The transverse-field Ising model on a polyhedron of 8 triangles and 6 quadrilaterals, at Γ = 3

With Pauli matrices on 12 sites, H = C − Γ Σ Xᵢ and C = Σ J ZᵢZⱼ over 24 bonds:
J = 1 on 1–2, 1–8, 2–3, 3–11, 4–5, 4–12, 5–10, 6–7, 6–9, 7–8, 9–10, 11–12
J = −1 on 1–11, 2–4, 2–6, 2–7, 3–4, 4–6, 5–6, 8–9, 8–10, 8–11, 10–11, 10–12
Bound the lowest energy E₀.

Bounds are rounded outwards (lower ones down, upper ones up), and the values g(b) are rounded down before they are summed. Errors come from the printed bounds.

C is least, −12, in 4 configurations, such as {2…7} down, which frustrates 1–8, 2–3, 4–5, 6–7, 9–10, 11–12. So −12 − 12×3 = −48 ≤ E₀ ≤ −36, the energy with every X = 1. Give each site half of its bonds' energy, of size at most ½Σ|J|. Xᵢ anticommutes with that, so E₀ ≥ −6×√(3² + 1.5²) − 6×√(3² + 2.5²) ≥ −43.556. That ignores frustration. Sharing out only 0.85C, and bounding the rest by C's minimum, E₀ ≥ −0.15×12 − 6×√(3² + 1.275²) − 6×√(3² + 2.125²) ≥ −43.417.

No off-diagonal element is positive, so E₀ ≥ min Hψ/ψ over configurations, for any ψ > 0 (Barta). Take ψ = r^(C/2) with r = 0.856. If flipping site i raises C by 2bᵢ, then Hψ/ψ = Σ g(bᵢ) with g(b) = −b/2 − 3×0.856ᵇ, which is at least −3.879 at b = 5, −3.382 at 3, −3.068 at 1, −3.005 at −1, −3.283 at −3, −4.028 at −5. The worst configuration at each value of C:
C | configurations | down spins of the worst | Hψ/ψ
−12 | 4 | {2…7} | 6g(3) + 6g(1) ≥ −38.7
−10 | 48 | {2…6} | g(5) + 3g(3) + 7g(1) + g(−1) ≥ −38.506
−8 | 216 | {1…6} | g(5) + 3g(3) + 5g(1) + 3g(−1) ≥ −38.38
−6 | 464 | {2,3,4,5,7} | 4g(3) + 5g(1) + 2g(−1) + g(−3) ≥ −38.161
−4 | 540 | {1…5,7} | g(5) + 2g(3) + 4g(1) + 4g(−1) + g(−3) ≥ −38.218
−2 | 480 | {1,2,3,5,6} | 4g(3) + 2g(1) + 4g(−1) + 2g(−3) ≥ −38.25
0 | 592 | {2,3,4,5} | 2g(3) + 5g(1) + 3g(−1) + g(−3) + g(−5) ≥ −38.43
2 | 672 | {1…5} | 2g(3) + 4g(1) + 3g(−1) + 2g(−3) + g(−5) ≥ −38.645
4 | 444 | {1,2,3,5} | 2g(3) + 2g(1) + 5g(−1) + 2g(−3) + g(−5) ≥ −38.519
6 | 240 | {1,2,4,7,8} | 5g(1) + 3g(−1) + 3g(−3) + g(−5) ≥ −38.232
8 | 216 | {1…5,8} | 4g(1) + 3g(−1) + 4g(−3) + g(−5) ≥ −38.447
10 | 144 | {1,2,3,5,8} | 2g(1) + 5g(−1) + 4g(−3) + g(−5) ≥ −38.321
12 | 36 | {1,2,3,6,7,8} | 8g(−1) + 2g(−3) + 2g(−5) ≥ −38.662
So Barta's bound is E₀ ≥ −38.7.

The eigenvector certifies −37.79533 ≤ E₀ ≤ −37.79532. It has mean X ≈ 0.96, and weight ≈ 0.0059 on the 4 minima of C. Optimized Barta and Rayleigh bounds, with sizes counted after symmetry, and errors from that upper end relative to the 1.79532 that it gains below −36:
  log ψ ∝ C (1 parameter): −38.687 (50%) and −37.784 (0.63%)
  a weight per bond (4 parameters): −38.363 (32%) and −37.7887 (0.37%)
  + ZᵢZⱼ at distance 2 (10 parameters): −37.962 (9.3%) and −37.79503 (0.016%)
  + all ZᵢZⱼ (12 parameters): −37.962 (9.3%) and −37.79503 (0.016%)
  + any function of each bᵢ (16 parameters, 0.1 s): −37.822 (1.5%) and −37.79531 (<0.01%)
Minimizing ⟨H⟩ subject only to ⟨O†O⟩ ≥ 0 needs no enumeration. It gives −37.861 (3.7%; 38 moments) with O spanned by 1 and single Paulis, −37.861 (3.7%; 111 moments) with bond ZZ too and −37.7967 (0.077%; 906 moments, 1 s) with all bond strings.

The two simple lower bounds at other fields, each retuned, with wC shared out among the sites and the rest bounded by C's minimum:
Γ | w | anticommutation ≥ | r | Barta ≥ | E₀ ≤
0.25 | 0.05 | −14.65 | 0.496 | −12.93 | −12.24
1 | 0.3 | −22.48 | 0.693 | −18.16 | −16.31
10 | 1 | −122.52 | 0.9518 | −120.85 | −120.58